Moment hierarchy for a compass–Heisenberg-type model on a four-coordinated trigonal net, K = (−1, −1), J = −0.1

Spins 1/2 with Pauli matrices σ = (X, Y, Z) sit on an infinite four-coordinated trigonal net. Its 3D cell has six sites (A1 to A6), and A4(−1,0,−1) is A4 shifted by (−1,0,−1) cells. Each cell's twelve bonds form two symmetry classes:
class 1, K₁ = −1: x-bonds A1–A2, A1–A5, A2–A4, A3–A4(−1,0,−1), A3–A6(−1,0,−1), A5–A6 (making hexagons)
class 2, K₂ = −1: y-bonds A1–A3, A2–A6(0,1,1), A4–A5(1,1,−1); z-bonds A1–A3(0,−1,0), A2–A6(−1,0,1), A4–A5(0,1,−1) (making chains)
H = Σ K σᵞᵢσᵞⱼ + J Σ σᵢ·σⱼ counts each bond once, with J = −0.1. Here γ is the bond's own axis. Bound the ground-state energy per site, e.

Bounds and proved ranges are rounded outwards (lower ends down, upper ends up). Gaps and percentages come from the printed numbers.

Let k₁, k₂ be the means of ⟨σᵞσᵞ⟩ over each class and c₁, c₂ those of ⟨σ·σ⟩ over each class. Then e = −k₁ − k₂ − 0.1 c₁ − 0.1 c₂. A symmetry that permutes the bonds' axes permutes X, Y and Z with them, by a rotation that includes time reversal if the permutation is odd. One bond is diagonal in Bell states, with levels 1.3, 0.9, −1.1, −1.1. Term by term, e ≥ −2 × 1.1 = −2.2000.

Any state bounds e from above. These repeat a unit along the given cell vectors, perhaps with commuting or disjoint gates on top, so that interval arithmetic can evaluate them on the infinite lattice.
optimized unit | repeated by | e ≤
six unentangled spins | (1,0,0) (0,1,0) (0,0,1) | −1.2 + 10⁻⁶
six spins with 12 commuting gates exp(−iθSᶻSᶻ), one a bond, in local axes | (1,0,0) (0,1,0) (0,0,1) | −1.3060
one 13-site and one 11-site cluster | (1,1,−3) (1,0,0) (0,1,1) | −1.2451
one 13-site and one 11-site cluster joined by six 4-site gates | (1,1,−3) (1,0,0) (0,1,1) | −1.2985

The matrix ⟨P†Q⟩ over any list of operators is positive semidefinite in every state. A ground state averaged over symmetries keeps its energy, so entries can be equated under translations and 12 point operations, and many vanish or coincide by spin symmetries and time reversal. Optimizing over the remaining entries, or moments, is a semidefinite program, whose dual certificate is verified in interval arithmetic. The list is centred on A1, with 1 included, and reach is the sum of an operator's sites' distances from the centre, in bonds. For example, with A1, A2, A3, A3(0,−1,0) as sites 0 to 3, the matrix's real part includes
P \ Q | X₀ | X₁ | X₂ | iZ₀Y₂ | iZ₀Y₃
X₀ | 1 | k₁ | ⟨X₀X₂⟩ | k₂ | ⟨Y₀Y₃⟩
X₁ | k₁ | 1 | ⟨X₁X₂⟩ | 0 | 0
X₂ | ⟨X₀X₂⟩ | ⟨X₁X₂⟩ | 1 | −⟨Y₀Y₃⟩ | 0
iZ₀Y₂ | k₂ | 0 | −⟨Y₀Y₃⟩ | 1 | ⟨Y₂Y₃⟩
iZ₀Y₃ | ⟨Y₀Y₃⟩ | 0 | 0 | ⟨Y₂Y₃⟩ | 1

rung | operators added (how many) | moments | e ≥ | relative gap to −1.3060 | uncertified k₁, k₂, c₁, c₂ | seconds
1 | X, Y, Z to reach 1 (15); H's own bond strings to reach 1 (12) | 15 | −1.4082 | 7.8% | 0.84, 0.39, 0.92, 0.95 | <0.1
2 | X, Y, Z to reach 2 (51) | 121 | −1.4082 | 7.8% | 0.84, 0.39, 0.92, 0.95 | <0.1
3 | other Pauli strings on bonds to reach 1 (24) | 121 | −1.3527 | 3.6% | 0.87, 0.30, 0.90, 0.90 | <0.1
4 | products of spins two steps apart to reach 2 (162) | 764 | −1.3428 | 2.8% | 0.87, 0.30, 0.89, 0.89 | 0.3
5 | three-spin products to reach 2 (162) | 764 | −1.3314 | 1.9% | 0.86, 0.29, 0.89, 0.88 | 0.4
6 | H's own bond strings to reach 3 (48); other Pauli strings on bonds to reach 3 (96); three-spin products to reach 3 (486) | 2845 | −1.3159 | 0.76% | 0.89, 0.24, 0.91, 0.93 | 8
Three-spin products live on connected triples.

Starting from rung 5's −1.3314, each group of operators is either dropped or extended by one shell, and the extensions' gains were used to choose rung 6:
operators | e ≥ if dropped | next reach (how many) | moments | e ≥ if extended
X, Y, Z | −1.3314 | not run | – | –
H's own bond strings | −1.3314 | 3 (48) | 1661 | −1.3269
other Pauli strings on bonds | −1.3314 | 3 (96) | 1954 | −1.3225
products of spins two steps apart | −1.3428 | not run | – | –
three-spin products | −1.3428 | 3 (486) | 2845 | −1.3159
Of the extensions that were run, that of three-spin products gains most, 0.0155 or 61% of that rung's gap. Adding other Pauli strings on bonds gained 0.0555 at first, but none of that is lost by dropping them now.

Rung 6 raises the −2.2000 found by hand to −1.3159, with a separate certificate that isn't printed. So −1.3159 ≤ e ≤ −1.3060, which is 0.1060 to 0.1159 below the unentangled state's −1.2. Minimizing and maximizing a mean under rung 5 and e ≤ −1.3060 bounds it too.
symmetry-averaged mean | rung 6, uncertified | best trial state | proved range
k₁ | 0.889 | 0.912 | 0.725 to 0.956
k₂ | 0.244 | 0.207 | 0.157 to 0.424
c₁ | 0.907 | 0.912 | not run
c₂ | 0.925 | 0.955 | 0.542 to 0.976

At other values of J, rung 5 and a state with commuting gates, its repeating unit and angles chosen afresh for each row, give these bounds, beside the rung's uncertified means:
J | e ≥ | e ≤ | relative gap | k₁ | k₂ | c₁ | c₂
−0.7 | −2.4707 | −2.4604 | 0.42% | 0.96 | 0.15 | 0.97 | 0.98
−0.5 | −2.0825 | −2.0706 | 0.57% | 0.94 | 0.18 | 0.96 | 0.97
−0.3 | −1.6999 | −1.6848 | 0.90% | 0.92 | 0.22 | 0.94 | 0.95
0.1 | −1.1008 | −1.0822 | 1.7% | 0.87 | 0.28 | 0.84 | −0.34
0.3 | −1.0274 | −1.0233 | 0.40% | 0.96 | 0.14 | 0.94 | −0.69
0.7 | −1.2801 | −1.1752 | 8.9% | −0.22 | 0.25 | −1.38 | −0.40